Weighted Anderson clusters for the spin-½ Heisenberg two-leg ladder

Each cell n ∈ ℤ has spins aₙ and bₙ of length ½ (ħ = 1), and

H = Σₙ [aₙ·aₙ₊₁ + bₙ·bₙ₊₁ + 0.5 aₙ·bₙ].

Bound the ground-state energy per cell, e, by sharing each coupling among its copies in a finite cluster, equally and then optimally.

Gaps and percentage ranges come from the printed, rounded bounds, and the ranges are rounded outwards (lower ends down, upper ends up).

If the translates of K add up to H, then e is at least K's lowest level. All bounds are verified and rounded outwards. On the consecutive sites a₁, b₁, a₂, b₂ (written a₁…b₂), equal shares give

K = a₁·a₂ + b₁·b₂ + (1/4) (a₁·b₁ + a₂·b₂).

For total spin 0, with a₁ + b₁ of length 0 or 1, the matrix is [[−3/8, −√3/2], [−√3/2, −7/8]]. The sectors of K begin at −(5 + 2√13)/8 ≈ −1.5264 for total spin 0 (2 multiplets), −0.625 for 1 (3) and 0.625 for 2 (1). So e ≥ −1.527.

On a₁…b₃, equal shares give

K = (1/2) (a₁·a₂ + a₂·a₃ + b₁·b₂ + b₂·b₃) + (1/6) (a₁·b₁ + a₂·b₂ + a₃·b₃).

The sectors of K begin at −1.1433 for total spin 0 (5 multiplets), −0.985 for 1 (9), −7/24 ≈ −0.292 for 2 (5) and 0.625 for 3 (1). So e ≥ −1.144.

The lowest multiplet has ⟨a₁·b₁⟩ = −0.40, ⟨a₂·b₂⟩ = −0.17 and ⟨a₃·b₃⟩ = −0.40. To first order, moving part of a positive coupling to a copy with a higher mean raises the level. Optimizing and rounding gives

K = 0.5 a₁·a₂ + 0.5 a₂·a₃ + 0.5 b₁·b₂ + 0.5 b₂·b₃ − 0.1 a₁·b₁ + 0.7 a₂·b₂ − 0.1 a₃·b₃.

The sectors of K begin at −1.0687 for total spin 0, −1.0689 for 1, −0.683 for 2 and 0.625 for 3. So e ≥ −1.069.

Matrix-product states of bond dimension χ give e ≤ −0.790 (χ = 2), −0.943 (χ = 4), −0.963 (χ = 8), −0.968 (χ = 16) and −0.969 (χ = 48). For 12 of the 22 clusters tried, picked by their results, the table has the lower bound with equal shares, that level's total spin, and the bound with optimized shares. A gap is the distance to −0.969 as a fraction of |e| ≈ 0.969.

cluster | spins | states | equal shares | total spin | gap | optimized | gap | time
a₁…b₂ | 4 | 16 | −1.527 | 0 | 58% | −1.527 | 58% | 0.02 s
a₁…a₃ | 5 | 32 | −1.282 | ½ | 32% | −1.281 | 32% | 0.02 s
a₁…b₃ | 6 | 64 | −1.144 | 0 | 18% | −1.069 | 10% | 0.04 s
a₁…a₄ | 7 | 128 | −1.097 | ½ | 13% | −1.056 | 9.0% | 0.04 s
a₁…b₄ | 8 | 256 | −1.127 | 0 | 16% | −1.051 | 8.5% | 0.1 s
a₁…a₅ | 9 | 512 | −1.073 | ½ | 11% | −1.025 | 5.8% | 0.2 s
b₁…a₆ | 10 | 1024 | −1.032 | 1 | 6.5% | −1.004 | 3.6% | 0.4 s
a₁…a₆ | 11 | 2048 | −1.044 | ½ | 7.7% | −1.000 | 3.2% | 0.5 s
a₁…b₆ | 12 | 4096 | −1.058 | 0 | 9.2% | −0.997 | 2.9% | 2 s
a₁…a₇ | 13 | 8192 | −1.033 | ½ | 6.6% | −0.991 | 2.3% | 1 s
a₁…b₇ | 14 | 16384 | −1.040 | 0 | 7.3% | −0.987 | 1.9% | 13 s
b₁…a₈ | 14 | 16384 | −1.013 | 1 | 4.5% | −0.985 | 1.7% | 6 s

So −0.985 ≤ e ≤ −0.969. The lower bound comes from the row b₁…a₈, whose shares are listed below. Optimized, b₁…a₆ already beats the −1.013 of 14 spins with equal shares. On a₁…a₆ optimizing gains 0.044. With the rest kept equal, reweighting aₙ·aₙ₊₁ and bₙ·bₙ₊₁ alone recovers 50% of the unrounded gain; aₙ·bₙ alone, 16% (separate gains need not add up).

On b₁…a₈, the rounded shares below, listed from left to right, prove e ≥ −0.985. At the optimum, some state of the lowest level gives all copies of a term one mean. The means are uncertified.

term | copies' means at equal shares | new shares | common mean at the optimum | trial state
aₙ·aₙ₊₁ | −0.55, −0.36, −0.43, −0.44, −0.35, −0.57 | 0.08, 0.2, 0.27, 0.25, 0.15, 0.05 | −0.427 | −0.414
bₙ·bₙ₊₁ | −0.57, −0.35, −0.44, −0.43, −0.36, −0.55 | 0.05, 0.15, 0.25, 0.27, 0.2, 0.08 | −0.427 | −0.414
aₙ·bₙ | −0.22, −0.23, −0.26, −0.26, −0.23, −0.22 | 0.01, 0.09, 0.15, 0.15, 0.09, 0.01 | −0.261 | −0.283

The classical energy is −0.625, so fluctuations deepen it by 55.0 to 57.6%. Linear spin-wave theory gives −0.9335, above [−0.985, −0.969].

With coupling J on aₙ·bₙ, the cluster a₁…b₃ has these rounded best shares. The upper bounds use χ ≤ 16.

J | equal-share bound | shares of aₙ·aₙ₊₁ | bₙ·bₙ₊₁ | aₙ·bₙ | e ≥ | e ≤
0.25 | −1.067 | 0.5, 0.5 | 0.5, 0.5 | −0.05, 0.35, −0.05 | −1.017 | −0.909
0.75 | −1.231 | 0.5, 0.5 | 0.5, 0.5 | 0, 0.75, 0 | −1.156 | −1.051
1 | −1.331 | 0.5, 0.5 | 0.5, 0.5 | 0, 1, 0 | −1.25 | −1.156
1.5 | −1.565 | 0.5, 0.5 | 0.5, 0.5 | 0, 1.5, 0 | −1.492 | −1.414